Periodic minorants for the fluxonium potential 4φ² − cos φ − 0.5 cos 2φ

A Josephson junction shunted by an inductor, at zero flux, has H = 4n² + V in units of its charging energy, with V = 4φ² − cos φ − 0.5 cos 2φ. Here n = −i d/dφ, and φ runs over the whole line. Bound the two lowest levels, E₀ and E₁.

Bounds, including those on π² and E₁ − E₀, are rounded outwards (lower ones down, upper ones up). Gaps come from the printed numbers.

Replacing the cosines by −1.5 leaves an oscillator of frequency 8, so E₀ ≥ 2.50 and E₁ ≥ 10.50. To do better, take a whole number M, put z = cos(φ/M), and keep the first J of the positive terms in φ² = M²[2(1 − z) + (1/3)(1 − z)² + (4/45)(1 − z)³ + …], for |φ| ≤ πM. Neumann cuts at ±πM only lower the levels, so in each parity the lesser of the inner level and the least V outside is a lower bound. With M = 1, V > 37.7 outside, as π² > 9.8, and J = 1 gives V ≥ −z² − 9z + 8.5 inside. The inner problem's lowest even and odd states ψ have the sign of a factor G, so μₜ = ∫zᵗGψ dφ are moments of a positive measure (Handy and Bessis). Write (H − E)Gh(z) = GR, with primes for d/dz. Then ∫GRψ dφ = 0 is their recursion.
For E₀, with G = 1 and μ₀ = 1:
  R = (4z² − 4)h″ + 4zh′ + (−z² − 9z + 8.5 − E)h
  −μₜ₊₂ − 9μₜ₊₁ + [0.5(8t² + 17) − E]μₜ − 4t(t − 1)μₜ₋₂ = 0
  μ₂ = 8.5 − E − 9μ₁
  μ₃ = −76.5 + 9E + 93.5μ₁ − Eμ₁
  μ₄ = 888.75 − 114E + E² − 1062μ₁ + 18Eμ₁
At E = 2.774,
  h = z⁴ + 5z³ + 17.5z² + 34.8z + 24.77
  h′ = 4z³ + 15z² + 35z + 34.8
  h″ = 12z² + 30z + 35
  R = −z⁶ − 14z⁵ + 7.226z⁴ + 16.33z³ − 5.765z² − 4.4652z + 1.83302
R is positive for −1 < z < 1. As h > 0 too, the local energy E + R/h exceeds E, and E₀ > 2.774 (Barta).
For E₁, with G = sin(φ/2) and μ₀ = 1:
  R = (4z² − 4)h″ + (8z + 4)h′ + (−z² − 9z + 9.5 − E)h
  −μₜ₊₂ − 9μₜ₊₁ + [0.5(8t² + 8t + 19) − E]μₜ + 4tμₜ₋₁ − 4t(t − 1)μₜ₋₂ = 0
  μ₂ = 9.5 − E − 9μ₁
  μ₃ = −81.5 + 9E + 98.5μ₁ − Eμ₁
  μ₄ = 1043.75 − 124E + E² − 1180μ₁ + 18Eμ₁
At E = 10.275,
  h = z⁴ + 6z³ + 24.7z² + 60.1z + 54.5
  h′ = 4z³ + 18z² + 49.4z + 60.1
  h″ = 12z² + 36z + 49.4
  R = −z⁶ − 15z⁵ + 0.525z⁴ + 16.95z³ + 2.2575z² − 2.6775z + 0.5625
R is positive for −1 < z < 1, with minimum 0.23 at z ≈ −0.736. Also h > 0, so E₁ > 10.275.

The table has the best bounds found for other M and J too, each with an exactly checked h. Diagonalization guides the choice of M, E and the highest moment, and the times leave out the lower orders run first. The gap is from E₀'s lower bound to its best upper bound, which is given below, relative to E₁ − E₀ ≈ 8.75.

M | J | highest moment in either parity | E₀ ≥ | E₁ ≥ | gap | seconds
1 | 1 | 8 | 2.78 | 10.29 | 0.027 | 0.1
1 | 2 | 8 | 2.961 | 11.27 | 0.0066 | 0.2
2 | 1 | 16 | 2.965 | 11.48 | 0.0062 | 0.3
2 | 3 | 16 | 3.01861 | 11.7686 | 5.5×10⁻⁵ | 0.3
3 | 4 | 24 | 3.0190856 | 11.773182 | 4.4×10⁻⁷ | 0.7
4 | 8 | 32 | 3.0190894703 | 11.773228214 | 7.4×10⁻¹⁰ | 2

For M = 2 and J = 3 the potential is (−360z⁴ − 128z³ + 1044z² − 4224z + 3533)/90. Moments up to z⁴, z⁸, z¹² and z¹⁶ give E₀ ≥ −1.6, 2.79, 3.0172 and 3.01861.

From above, a Gaussian of variance v, and φ times it, have the energies
  1/v + 4v − exp(−0.5v) − 0.5 exp(−2v)
  3/v + 12v − (1 − v) exp(−0.5v) − 0.5(1 − 4v) exp(−2v)

oscillator states of each parity | v | E₀ ≤ | E₁ ≤
1 | 0.5 | 3.038 | 11.795
4 | 0.5 | 3.0190977 | 11.773262
12 | 0.5 | 3.0190894768 | 11.773228280
45 | 0.2 | 3.0190894773 | 11.773228281

So the best bounds put the transition energy E₁ − E₀ in [8.7541387372, 8.7541388097].